A ground-state bootstrap for a spin-½ chain with XYY, ZXZ and ZX terms

Each site n ∈ ℤ has a spin ½, with Pauli matrices Xₙ, Yₙ, Zₙ, and

H = Σₙ [−XₙYₙ₊₁Yₙ₊₂ + 1.5 ZₙXₙ₊₁Zₙ₊₂ + ZₙXₙ₊₁].

Without a trial state, bound ⟨ZₙXₙ₊₁⟩ and the energy per site, e, in every translation-invariant ground state.

Bounds are rounded outwards (lower ones down, upper ones up). Widths and percentages come from the printed bounds.

A ground state is stationary and no local operator A can lower its energy, so ⟨[H, A]⟩ = 0 and ⟨A†[H, A]⟩ ≥ 0. Here

[H, Xₙ] = 2i(YₙXₙ₊₁ + Xₙ₋₂Yₙ₋₁Zₙ + 1.5Zₙ₋₂Xₙ₋₁Yₙ + Xₙ₋₁ZₙYₙ₊₁ + 1.5YₙXₙ₊₁Zₙ₊₂),
[H, Yₙ] = 2i(Zₙ₋₁Zₙ − XₙXₙ₊₁ − 1.5Zₙ₋₂Xₙ₋₁Xₙ + 1.5Zₙ₋₁ZₙZₙ₊₁ − 1.5XₙXₙ₊₁Zₙ₊₂ − ZₙYₙ₊₁Yₙ₊₂),
[H, Zₙ] = 2i(−Zₙ₋₁Yₙ − Xₙ₋₂Yₙ₋₁Xₙ − Xₙ₋₁XₙYₙ₊₁ − 1.5Zₙ₋₁YₙZₙ₊₁ + YₙYₙ₊₁Yₙ₊₂).

A semidefinite program over locally translation-invariant density matrices on four spins gives only ⟨ZₙXₙ₊₁⟩ ≥ −0.708. Each line adds one equation, or the real part of one inequality, rescaled and with its strings translated to the origin. It was picked for its gain and brevity, from up to 12 violated ones tried at that step. Its value at the previous optimum and the program's new bound follow. Any last steps that gained almost nothing are left out.
- A = X₁Y₂ − 2iX₁Z₂: ⟨8Y₁Y₂ − 2Z₁X₂ + 30X₁Y₂Y₃ − 21Z₁X₂Z₃ + 8X₁Y₂Y₃X₄ − 12Z₁X₂Z₃X₄⟩ ≥ 0 (was −10.59), and now ⟨ZₙXₙ₊₁⟩ ≥ −0.700.
- A = Y₁Z₂: ⟨3Z₁Z₂ − 2X₁X₃ + 2Z₁Z₂Z₃ + 2Y₁Y₂Y₃Y₄ − 3Z₁X₂X₃Z₄⟩ = 0 (was −1.26), and now ⟨ZₙXₙ₊₁⟩ ≥ −0.699.
- A = X₁Y₂ − 2iX₁Z₂ + Y₁Z₂: ⟨8Y₁Y₂ + 8Z₁X₂ − 4X₁X₂Z₃ + 34X₁Y₂Y₃ − 27Z₁X₂Z₃ + 6Z₁Y₂Y₃ + 6Z₁X₂X₄ − 4Z₁Y₃Y₄ + 8X₁Y₂Y₃X₄ − 8Z₁X₂Y₃Y₄ − 12Z₁X₂Z₃X₄⟩ ≥ 0 (was −2.19), and now ⟨ZₙXₙ₊₁⟩ ≥ −0.697.

Starting afresh from ⟨ZₙXₙ₊₁⟩ ≤ 0.708:
- A = Y₁ + 2Y₁X₂: ⟨8Z₁ + 28Z₁X₂ + 12Z₁Z₃ − 10X₁Y₂Y₃ + 8Z₁X₂X₃ + 45Z₁X₂Z₃ + 12Z₁X₂Z₃X₄⟩ ≤ 0 (was 31.80), and now ⟨ZₙXₙ₊₁⟩ ≤ 0.647.
- A = 3Z₁X₂ − Z₁Z₂: ⟨6X₁X₂ + 40Z₁X₂ + 6Z₁Z₂ + 9X₁X₂Z₃ − 22X₁Y₂Y₃ − 9Z₁X₂X₃ + 33Z₁X₂Z₃ − 6Z₁Y₂Y₃ + 9Z₁Z₂Z₃⟩ ≤ 0 (was 11.47), and now ⟨ZₙXₙ₊₁⟩ ≤ 0.583.

Starting afresh from e ≤ 1.934:
- A = Y₂ − iZ₁Z₂: ⟨6Z₁ + 8Z₁X₂ − 6X₁Y₂Y₃ + 15Z₁X₂Z₃ + 6Z₁Y₂Y₃ − 4Z₁Y₃Y₄⟩ ≤ −4 (was 21.87), and now e ≤ 0.351.
- A = 2X₁Y₂ + iX₁Z₂ + 2Y₁Z₂: ⟨8Y₁Y₂ + 28Z₁X₂ + 16X₁X₂Z₃ − 46X₁Y₂Y₃ + 63Z₁X₂Z₃ − 24Z₁Y₂Y₃ − 24Z₁X₂X₄ + 16Z₁Y₃Y₄ + 8X₁Y₂Y₃X₄ − 8Z₁X₂Y₃Y₄ − 12Z₁X₂Z₃X₄⟩ ≤ 0 (was 38.81), and now e ≤ 0.253.
- A = Y₁Y₂ + 3iZ₁Y₂: ⟨6Z₁ − 6Y₁Y₂ − 29Z₁X₂ + 38X₁Y₂Y₃ + 6X₁Z₂X₃ − 30Z₁X₂Z₃ − 6X₁X₂Y₃Y₄ + 9X₁Z₂X₃Z₄⟩ ≥ 0 (was −18.68), and now e ≤ 0.129.

The state may be averaged over complex conjugation and over the Pauli strings that commute with H, which settles many equations. With the remaining ones that fit the window (for single strings A within it), and the inequalities of all A on k adjacent spins, the bounds are as follows. Widths are those of e, relative to the estimate |e| ≈ 1.83551 from the trial state below.

spins | k | equations | ⟨ZₙXₙ₊₁⟩ | e | width / |e| | time
3 | 1 | 1 | −0.708 to 0.705 | −2.176 to 0.164 | 127% | 0.08 s
4 | 2 | 5 | −0.677 to 0.553 | −1.931 to −0.187 | 95% | 0.1 s
5 | 3 | 22 | −0.591 to 0.083 | −1.8497 to −0.809 | 57% | 1 s
6 | 3 | 92 | −0.559 to 0.014 | −1.847 to −0.839 | 55% | 24 s

A matrix-product state of bond dimension 32 has ⟨ZₙXₙ₊₁⟩ = −0.4070 and proves e ≤ −1.83551. On five spins:

conditions | ⟨ZₙXₙ₊₁⟩
equations only | −0.667 to 0.667
equations, k = 1 | −0.667 to 0.614
equations, k = 2 | −0.640 to 0.485
equations, k = 3 | −0.591 to 0.083
e ≤ −1.83551 only | −0.480 to −0.318
equations, k = 3, e ≤ −1.83551 | −0.443 to −0.386

The interval from commutators, of width 0.674, is 4.2 times wider than the one from the trial energy, of width 0.162. On five spins positivity alone gives e ≥ −1.8531, and commutators raise that to −1.8497, closing about 19% of its gap to −1.83551. Without a trial state, the best bounds are −0.559 ≤ ⟨ZₙXₙ₊₁⟩ ≤ 0.014 and −1.847 ≤ e ≤ −0.839. They come from the first table's row for six spins. The programs' certificates are not printed.